The ³L terms of f⁶ with contact repulsion: a test of Hund's first rule by pair counting

Six spin-½ fermions occupy the 14 states of one l = 3 shell, without spin–orbit coupling. With n_λ the number of pairs of orbital angular momentum λ,
H = 100 n₀ + 27 n₂ + 18 n₄ + 23 n₆,
scaled and rounded from a contact repulsion. Bound E, the lowest of the three ³L terms, and compare it with the term that Hund's rules pick.

Bounds are rounded outwards (lower ones down, upper ones up). Gaps and percentages come from the printed numbers.

Hund's term ⁷F occurs once and contains the determinant with m = 3, 2, 1, 0, −1, −2 up. That has n₁ = 15/7, n₃ = 5 and n₅ = 55/7, so E(⁷F) = 0.

Minimizing ⟨H⟩ over mean n_λ ≥ 0, under conditions that every state obeys, bounds E from below. Of the 15 pairs, spin 1 makes Y = n₁ + n₃ + n₅ = S(S + 1)/2 + 3·6·4/8 = 10 triplets. L = 8 fixes X = 2 n₁ + 6 n₂ + 12 n₃ + 20 n₄ + 30 n₅ + 42 n₆ at 72 + 6·4·12 = 360. So E ≥ 90.0, at n₃ = 20/9, n₄ = 5 and n₅ = 70/9. The squares of the charge and spin multipoles of rank k ≤ 6 can't be negative: G_k = 6 + 2 Σ R_k n_λ ≥ 0 and G′_k = 18 + 2 (Σ_(λ odd) − 3 Σ_(λ even)) R_k n_λ ≥ 0, with the 6j symbol R_k = 7(−1)^λ{3 3 λ; 3 3 k}. With v particles unpaired (the seniority), the quasi-spin Casimir gives n₀ = (6 − v)(10 − v)/28. The levels divide into 1 with v = 4 and 2 with v = 6, so n₀ ≤ 3/7.

Each step imposes the violated condition that raises the bound most.
1. G₂ = 6 + (60 n₀ + 45 n₁ + 19 n₂ − 10 n₃ − 30 n₄ − 25 n₅ + 25 n₆)/30 is −56/9 there. Imposing G₂ ≥ 0 gives E ≥ 95.4, at n₁ = 16/7, n₄ = 43/11, n₅ = 54/7 and n₆ = 12/11. In its place, G′₄ (which was −1.4) would give 90.9.
2. G₃ = 6 − (6 n₀ + 3 n₁ − n₂ − 3 n₃ − n₄ + 3 n₅ − n₆)/3 is −7/3 there. Imposing G₃ ≥ 0 gives E ≥ 97.0, at n₁ = 25/14, n₃ = 7/6, n₄ = 79/22, n₅ = 148/21 and n₆ = 31/22.
Now all 12 hold. The linear program's multipliers give a certificate, in which no term after the first is negative in this sector. Using Σ n_λ = 15,
H = 2135/22 + (1799/22) n₀ + (92/11) n₂ + (15/11) G₂ + (15/22) G₃ − (203/11) (Y − 10) + (5/44) (X − 360) ≥ 2135/22.

The best ³L vector in 9 determinants, with n_λ ≈ 0.00, 0.96, 0.73, 3.61, 1.45, 5.44, 2.81, gives E ≤ 110.7. Its excess of 13.7 over 97.0 comes from the certificate's terms (multiplier times value in the unrounded state), led by (92/11)·0.734 for n₂ (45%), (15/11)·3.05 for G₂ (30%) and (15/22)·4.88 for G₃ (24%). The other 1% is rounding. The linear program (1 ms) leaves a gap of 12% of 110.7, that vector's distance to ⁷F. For O cubic in the fermion operators, O†O + OO† ≥ 0 has no three-body part. These T1 and T2 conditions (70 ms) raise the bound to 102.9 (gap 7.0%).
So 102.9 ≤ E − E(⁷F) ≤ 110.7, with the lower bound from the run with T1 and T2, whose own certificate isn't printed. The ³L terms obey Hund's first rule, as the sum rules already show.

Lower and upper bounds on the lowest term of each of these types, measured from ⁷F:
term | how many | linear program | + T1, T2 | at most
³F | 9 | 90.2 | 97.2 | 100.6
³G | 7 | 91.1 | 98.0 | 101.8
³H | 9 | 92.2 | 98.9 | 103.1
³I | 6 | 93.6 | 100.0 | 103.0
³K | 6 | 95.2 | 101.4 | 104.2
³L | 3 | 97.0 | 102.9 | 110.7
³M | 3 | 99.0 | 104.6 | 107.4
³N | 1 | 101.3 | 106.5 | 108.9
³O | 1 | 103.8 | 108.9 | 109.8